Delsarte–Yudin bounds for 150 particles on the sphere S⁴ with the inverse-cube repulsion 1/r³

N = 150 classical particles lie on the unit sphere in ℝ⁵, and r is the chord between two. The energy E sums 1/r³ over all 11175 pairs, and E₀ is its minimum.

Bounds are rounded outwards (lower ones down, upper ones up). Gaps come from the printed bounds, and shares of the gap are rounded so that they add up.

With t = x·y = 1 − r²/2, a pair has f(t) = 1/(2 − 2t)^(3/2). The zonal polynomials of S⁴ are P₁ = t, P₂ = (5t² − 1)/4, P₃ = (7t³ − 3t)/4, P₄ = (21t⁴ − 14t² + 1)/8, P₅ = (33t⁵ − 30t³ + 5t)/8, P₆ = (429t⁶ − 495t⁴ + 135t² − 5)/64, P₇ = (715t⁷ − 1001t⁵ + 385t³ − 35t)/64, … By the addition theorem, each structure factor S_k = 1 + (1/75) Σ_pairs P_k(t) is a sum of squares. For h = Σ c_k P_k,
E = 11250 c₀ − 75 h(1) + Σ_pairs (f − h) + 75 Σ_(k≥1) c_k S_k,
so E₀ ≥ 11250 c₀ − 75 h(1) if h ≤ f and c₁, c₂, … ≥ 0.

Where should h touch f? The uniform moments are ⟨t^j⟩ = 0, 1/5, 0, 3/35, 0, 1/21, 0, 1/33, 0, … If S₁ to S_m vanished, a particle's 149 partners would have Σ t^j = 150⟨t^j⟩ − 1 = −1, 29, −1, 83/7, −1, 43/7, −1, 39/11, −1, … up to j = m. Rule m, the Gauss or Radau quadrature for these sums, puts w partners at each root t of a polynomial. As f's derivatives are nonnegative, its Hermite interpolant there is an h ≤ f. Each has c_k ≥ 0, and proves E₀ ≥ 75 Σ w f. The last column is the rule's own 1 + Σ w P_(m+1)(t), which no real configuration can make negative. All entries are calculated from the unrounded t and w.
m | polynomial | t (w) | f(t) | lower bound | S_(m+1)
1 | 149t + 1 | −0.007 (149) | 0.3500 | 3911 | −36
2 | (t + 1)(37t − 7) | −1 (24.55), 7/37 (124.45) | 0.1250, 0.4843 | 4750 | −40
3 | 36t² + t − 7 | −0.455 (73.29), 0.427 (75.71) | 0.2014, 0.8157 | 5739 | −16
4 | (t + 1)(49t² − 12t − 7) | −1 (7.22), −0.275 (84.91), 0.520 (56.87) | 0.1250, 0.2456, 1.062 | 6163 | −17
5 | 91t³ + 7t² − 37t − 1 | −0.664 (33.29), −0.027 (77.92), 0.614 (37.79) | 0.1647, 0.3397, 1.475 | 6578 | −8.4
6 | (t + 1)(63t³ − 14t² − 21t + 2) | −1 (2.78), −0.526 (46.14), 0.092 (70.24), 0.656 (29.85) | 0.1250, 0.1875, 0.4086, 1.755 | 6756 | −8.1
7 | 105t⁴ + 21t³ − 63t² − 7t + 4 | −0.780 (15.69), −0.328 (52.65), 0.216 (57.37), 0.692 (23.3) | 0.1489, 0.2311, 0.5089, 2.065 | 6885.8 | −3.4
8 | (t + 1)(66t⁴ − 3t³ − 36t² + t + 2) | −1 (1.13), −0.687 (23.05), −0.236 (52.65), 0.265 (51.04), 0.703 (21.13) | 0.1250, 0.1613, 0.2572, 0.5616, 2.188 | 6921.3 | −1.0
9 | 297t⁵ + 231t⁴ − 186t³ − 126t² + 17t + 7 | −0.914 (3.31), −0.637 (24.5), −0.208 (51.08), 0.276 (49.34), 0.705 (20.77) | 0.1335, 0.1688, 0.2663, 0.5739, 2.208 | 6925.9 | 5.7
At m = 10, the rule has a root outside (−1, 1). Rule 9 has S₁₁ = 4.4, S₁₂ = −4.0, S₁₃ = −0.45, S₁₄ = 2.2, S₁₅ = 0.83.

For an explicit h of degree 6, round the nodes to −1, −0.55, −0.55, 0.1, 0.1, 0.65, 0.65 (doubled where h is tangent). Calculated unrounded and shown to 5 decimals, f's divided differences are
order 0: 0.125, 0.18321, 0.18321, 0.41409, 0.41409, 1.70747, 1.70747
order 1: 0.12936, 0.1773, 0.35519, 0.69014, 2.35161, 7.31773
order 2: 0.10653, 0.27367, 0.51532, 3.02084, 9.02931
order 3: 0.15194, 0.37176, 2.08794, 10.9245
order 4: 0.19983, 1.43015, 7.3638
order 5: 0.74564, 4.94471
order 6: 2.54489
h = 0.125 + 0.12936(t + 1) + 0.10653(t + 1)(t + 0.55) + 0.15194(t + 1)(t + 0.55)² + 0.19983(t + 1)(t + 0.55)²(t − 0.1) + 0.74564(t + 1)(t + 0.55)²(t − 0.1)² + 2.54489(t + 1)(t + 0.55)²(t − 0.1)²(t − 0.65)
= 0.35013 + 0.58994t + 0.50658t² − 0.24068t³ + 0.99942t⁴ + 3.92676t⁵ + 2.54489t⁶
= 0.65829 + 1.42173 P₁ + 1.8637 P₂ + 1.90234 P₃ + 1.49936 P₄ + 0.95194 P₅ + 0.37966 P₆.
Here f − h = (t + 1)(t + 0.55)²(t − 0.1)²(t − 0.65)² f⁽⁷⁾(ξ)/5040 ≥ 0, h(1) = 8.677 and E₀ ≥ 6754.

Rule 9 violates S₁₂ ≥ 0. Linear programs go further, with h ≤ f proved in interval arithmetic.
degree | k > 9 held at S_k ≈ 0 | nearest shells t (w) with w ≥ 0.01, uncertified | lower bound | next S_k ≤ −0.002 (k ≤ 28) | seconds
12 | 12 | −0.171 (44.48), 0.282 (48), 0.706 (20.63) | 6927.2 | S₁₃ = −2.9 | 0.08
13 | 12, 13 | −0.017 (22.91), 0.298 (43.23), 0.707 (20.36) | 6929.3 | S₁₄ = −0.47 | 0.08
14 | 12, 13, 14 | 0.01 (21.91), 0.302 (42.03), 0.707 (20.32) | 6929.6 | S₁₅ = −0.26 | 0.1
15 | 12, 13, 14, 15 | 0.031 (20.51), 0.304 (41.19), 0.707 (20.3) | 6929.7 | S₁₉ = −0.40 | 0.09
28 | 12, 13, 14, 15, 19, 23 | 0.065 (15.98), 0.305 (40.46), 0.707 (20.29) | 6929.7 | – | 0.2

The best of 633 numerical descents has, numerically, 55 kinds of site, with t from −0.999 to 0.788. Its verified energy gives 6929.7 ≤ E₀ ≤ 6962.4. Random positions average 11175, so the correlation energy (the amount that the upper bound saves) is 4213. Relative to the correlation energy, the gap is 72% at degree 1, 53% at 2, 29% at 3, 19% at 4, 9.1% at 5, 4.9% at 6, 1.8% at 7, 0.98% at 8, 0.87% at 9, 0.84% at 12, 0.79% at 13, 0.78% at 14, 0.78% at 15 and 0.78% at 28.

Of the remaining gap of 32.7, Σ (f − h) supplies 36.3% (all shares are uncertified, and from unrounded values). Here the trial's pairs are assigned to the relaxed optimum's nearest shell in t:
r | partners, relaxed | partners, trial | share of gap
0.765 | 20.3 | 20.45 | 32.4%
1.179 | 40.5 | 38.19 | 2.9%
1.368 | 16.0 | 19.12 | under 0.1%
1.492 | 11.4 | 14.51 | under 0.1%
1.615 | 39.2 | 34.03 | 0.1%
1.810 | 2.14 | 9.45 | under 0.1%
1.850 | 18.5 | 11.59 | 0.2%
1.999 | 1.01 | 1.67 | 0.7%
The S_k supply 63.7%, with 8.4% from those that the next table leaves out. Forbidding P_k at degree 28 adds the last column to the relative gap. A 0 means zero within the solvers' tolerance.
k | c_k | relaxed S_k | trial S_k | share of gap | loss
1 | 1.61 | 0 | 6.3×10⁻⁷ | under 0.1% | 112%
2 | 2.31 | 0 | 0.00034 | 0.2% | 64%
6 | 1.38 | 0 | 0.018 | 5.6% | 7.4%
7 | 0.782 | 0 | 0.029 | 5.2% | 3.3%
8 | 0.336 | 0 | 0.19 | 15.1% | 0.52%
9 | 0.0844 | 0 | 1.3 | 26.0% | 0.0066%
10 | 0 | 7.1 | 4.1 | 0% | 0
11 | 0 | 0.12 | 0.92 | 0% | 0
12 | 0.0267 | 0 | 0.51 | 3.2% | 0.076%

No slack term can exceed the gap, so a ground state has every r ≥ 0.28 (by interval bounds on the last f − h; the trial's least is 0.651) and S₁ ≤ 32.7/(75c₁) ≤ 0.28, or |Σx| ≤ 6.5.